Driven Jaynes–Cummings model with a Kerr term: bounds on ⟨σz⟩

A doublet (σz = ±1, σ₊ = σ₋† = |↑⟩⟨↓|) couples to an untruncated oscillator a. In units of a's quantum,
H = a†a + 1.5σz + 0.05a†²a² + 0.4(aσ₊ + a†σ₋) + 0.5(σ₊ + σ₋).
Enclose ⟨σz⟩ in the lowest of the states that H connects to |0,↓⟩ (no quanta).

Bounds, which may include a small safety margin, are rounded outwards (lower ones down, upper ones up), and pivots are rounded down. Widths come from the printed numbers.

aσ₊ annihilates |0,↓⟩, and σ₊ and a†σ₋ alternately generate |0,↓⟩, |0,↑⟩, |1,↓⟩, |1,↑⟩, |2,↓⟩, …. In this chain d(n) = ⟨n|H|n⟩ and β(n) = ⟨n−1|H|n⟩², counting sites from 0.
|j,↓⟩: d(2j) = 0.05j² + 0.95j − 1.5, β(2j) = 0.16j.
|j,↑⟩: d(2j+1) = 0.05j² + 0.95j + 1.5, β(2j+1) = 0.25.
Thus d = −1.5, 1.5, −0.5, 2.5, 0.6, 3.6, 1.8, 4.8, … and β = 0, 0.25, 0.16, 0.25, 0.32, 0.25, 0.48, 0.25, ….

The lowest state is a trial state for H + εσz, whose lowest level therefore obeys E(ε) ≤ E(0) + ε⟨σz⟩. So E(0) is needed from above, and E(±ε) from below. The state ψ = (100, −17, 7, −1) has Σψ² = 10339 and Σdψ² = −15000 + 433.5 − 24.5 + 2.5 = −14588.5, and the links subtract 2(1700√0.25 + 119√0.16 + 7√0.25) ≥ 1802.2, so ⟨H⟩ ≤ (−14588.5 − 1802.2)/10339 ≤ −1.5853. Its own value of σz, (−10000 + 289 − 49 + 1)/10339 ≈ −0.944, is no bound.

For ε = 0.05, d(2j) = 0.05j² + 0.95j − 1.55 and d(2j+1) = 0.05j² + 0.95j + 1.55. For any weight q > 0, a link can lower the energy by at most qψ(n)² + (β/q)ψ(n−1)², by a completed square. So H ≥ diag R, with R(n) = d(n) − q(n) − β(n+1)/q(n+1) and q(0) = 0. The weights q(2j) = 0.8j and q(2j+1) = 2.5 give
R(2j) = 0.05j² + 0.95j − 1.55 − 0.8j − 0.1 = 0.05j² + 0.15j − 1.65,
R(2j+1) = 0.05j² + 0.95j + 1.55 − 2.5 − 0.2 = 0.05j² + 0.95j − 1.15.
Beyond site 3, R(n) ≥ R(4) = −1.15 ≥ x = −1.6328, so there the pivots of H − x, eliminated inwards by p(n) = d(n) − x − β(n+1)/p(n+1), are at least q(n). From q(4) = 1.6, rounding down:
p(3): 4.1828 − 0.32/1.6 → 3.9828
p(2): 1.0828 − 0.25/3.9828 → 1.02
p(1): 3.1828 − 0.16/1.02 → 3.0259
p(0): 0.0828 − 0.25/3.0259 → 0.0001
All are positive, so E(0.05) ≥ −1.6328.

For ε = −0.05, d(2j) = 0.05j² + 0.95j − 1.45 and d(2j+1) = 0.05j² + 0.95j + 1.45. The same q gives R(2j) = 0.05j² + 0.15j − 1.55 and R(2j+1) = 0.05j² + 0.95j − 1.25. Beyond site 3, R(n) ≥ R(4) = −1.05 ≥ x = −1.5384, and from q(4) = 1.6:
p(3): 3.9884 − 0.32/1.6 → 3.7884
p(2): 1.0884 − 0.25/3.7884 → 1.0224
p(1): 2.9884 − 0.16/1.0224 → 2.8319
p(0): 0.0884 − 0.25/2.8319 → 0.0001
So E(−0.05) ≥ −1.5384.

Hence ⟨σz⟩ ≥ (−1.6328 + 1.5853)/0.05 = −0.95 and ⟨σz⟩ ≤ (−1.5853 + 1.5384)/0.05 = −0.938. With more digits in the energies:
last site kept | ε | lower | upper | width/range of σz
1 | ±0.1 | −1.01 | −0.88 | 0.065
1 | ±0.01 | −1.49 | −0.39 | 0.55
1 | ±0.001 | −6.5 | 4.6 | 5.6
3 | ±0.1 | −0.9471 | −0.9394 | 0.0039
3 | ±0.01 | −0.9452 | −0.9417 | 0.0018
3 | ±0.001 | −0.958 | −0.929 | 0.015
6 | ±0.1 | −0.9469 | −0.9396 | 0.0037
6 | ±0.01 | −0.94384 | −0.94310 | 3.7e-4
6 | ±0.001 | −0.943507 | −0.943433 | 3.7e-5

The curvature −E″(0) ≈ 0.073 adds about 0.073|ε| to the width at small ε, while errors in the energies are divided by |ε|. From the row with last site 6 and ε = ±0.001, −0.943507 ≤ ⟨σz⟩ ≤ −0.943433.